Is there a bond in the 1sσg state of an electron and the charges 1.5 and 1.5?

An electron in ℝ³ has H = −½Δ − 1.5/r_A − 1.5/r_B in atomic units, with A and B fixed R apart. In ξ = (r_A+r_B)/R and η = (r_B−r_A)/R, the level that becomes 1s in the united atom, 1sσg, has axial angular momentum m = 0, no node in ξ and no node in η. With its energy E(R), does W = E + 2.25/R have a well, or dip under its limit at infinite R?

Bounds are rounded outwards (lower ones down, upper ones up), with R²E rounded down and distances after "good to" up. The percentage and the limit on t come from the printed numbers, and are rounded down.

At large R, 1sσg becomes the symmetric pair of n = 1 parabolic states with n₁ = 0, n₂ = 0, at −9/8. There W ≈ −9/8 + 3/(4R) (uncertified), which repels at long range through the charges 1.5 and 0.5 of the fragments.

With E = −2p²/R², 2r_Ar_B(H−E) is the sum of X = −∂(ξ²−1)∂ + p²(ξ²−1) − 3Rξ on ξ > 1 and Y = −∂(1−η²)∂ + p²(1−η²) on |η| < 1. X's lowest eigenvalue α and Y's lowest β grow with p and cancel at the level, so 1sσg lies above a trial energy exactly when α + β > 0 there. On Laguerre and Legendre series, X and Y are diagonal plus a sum of squares. Dropping the squares beyond a cut gives exact floors under α and β, and zeroing the coefficients beyond it gives ceilings. At R = 1.97, cuts at N Laguerre and L Legendre terms of the right parity give:
N | L | W ≥ | W ≤ | above −9/8?
2 | 2 | −0.957 | −0.921 | yes
2 | 3 | −0.923 | −0.922 | yes

By the virial theorem the product RE falls as R grows, with slope −⟨−½Δ⟩. So a floor under E at R keeps W ≥ −9/8 inwards as far as (RE + 2.25)/(−9/8). From R = 8:
E(8) ≥ −1.313, so RW ≥ 8×(−1.313) + 2.25 = −8.254, good to 7.34.
E(7.34) ≥ −1.34, so RW ≥ 7.34×(−1.34) + 2.25 = −7.5856, good to 6.75.
E(6.75) ≥ −1.35, so RW ≥ 6.75×(−1.35) + 2.25 = −6.8625, good to 6.1.
E(6.1) ≥ −1.38, so RW ≥ 6.1×(−1.38) + 2.25 = −6.168, good to 5.49.
E(5.49) ≥ −1.41, so RW ≥ 5.49×(−1.41) + 2.25 = −5.4909, good to 4.89.
E(4.89) ≥ −1.45, so RW ≥ 4.89×(−1.45) + 2.25 = −4.8405, good to 4.31.
E(4.31) ≥ −1.5, so RW ≥ 4.31×(−1.5) + 2.25 = −4.215, good to 3.75.
E(3.75) ≥ −1.57, so RW ≥ 3.75×(−1.57) + 2.25 = −3.6375, good to 3.24.
E(3.24) ≥ −1.65, so RW ≥ 3.24×(−1.65) + 2.25 = −3.096, good to 2.76.
E(2.76) ≥ −1.77, so RW ≥ 2.76×(−1.77) + 2.25 = −2.6352, good to 2.35.
E(2.35) ≥ −1.9, so RW ≥ 2.35×(−1.9) + 2.25 = −2.215, good to 1.97.
E(1.97) ≥ −2.07, so RW ≥ 1.97×(−2.07) + 2.25 = −1.8279, good to 1.63.
E(1.63) ≥ −2.26, so RW ≥ 1.63×(−2.26) + 2.25 = −1.4338, good to 1.28.
E(1.28) ≥ −2.53, so RW ≥ 1.28×(−2.53) + 2.25 = −0.9884, good to 0.88.
E(0.88) ≥ −2.96, so RW ≥ 0.88×(−2.96) + 2.25 = −0.3548, good to 0.32.
E(0.32) ≥ −3.94, so RW ≥ 0.32×(−3.94) + 2.25 = 0.9892, which isn't negative.
These 16 steps (50 ms) prove W ≥ −9/8 for all R ≤ 8. They exclude neither a well above −9/8 nor one beyond 8. The 0.75/R alone would allow steps of 0.75/(9/8) ≈ 0.667; the first is 0.66, and the shortest but the last 0.34.

As the lowest level of its symmetry, 1sσg also has a concave R²E, since in lengths scaled by R it is the minimum of expectation values that are linear in R. So its chords are floors, and 6 of them (with coefficients shown rounded) do the same work:
0 to 0.5: R²E from 0 to −0.891, so W ≥ 0.468/R ≥ 0.9360
0.5 to 1: R²E from −0.891 to −2.811, so W ≥ 1.029/R² − 1.59/R ≥ −0.5610
1 to 2: R²E from −2.811 to −8.2, so W ≥ 2.578/R² − 3.139/R ≥ −0.9556
2 to 4: R²E from −8.2 to −24.44, so W ≥ 8.04/R² − 5.87/R ≥ −1.0715
4 to 6: R²E from −24.44 to −49.6, so W ≥ 25.88/R² − 10.33/R ≥ −1.0309
6 to 8: R²E from −49.6 to −84.03, so W ≥ 53.69/R² − 14.965/R ≥ −1.0428

At R = 1.97, E ≤ −2.0644 lies at least 0.939 under −9/8, which is at least 82.2% of the repulsion 2.25/1.97. Multiplying both charges by t and dividing R by t multiplies E by t² and the repulsion by t³, so 1sσg would dip under its limit for t < 0.822.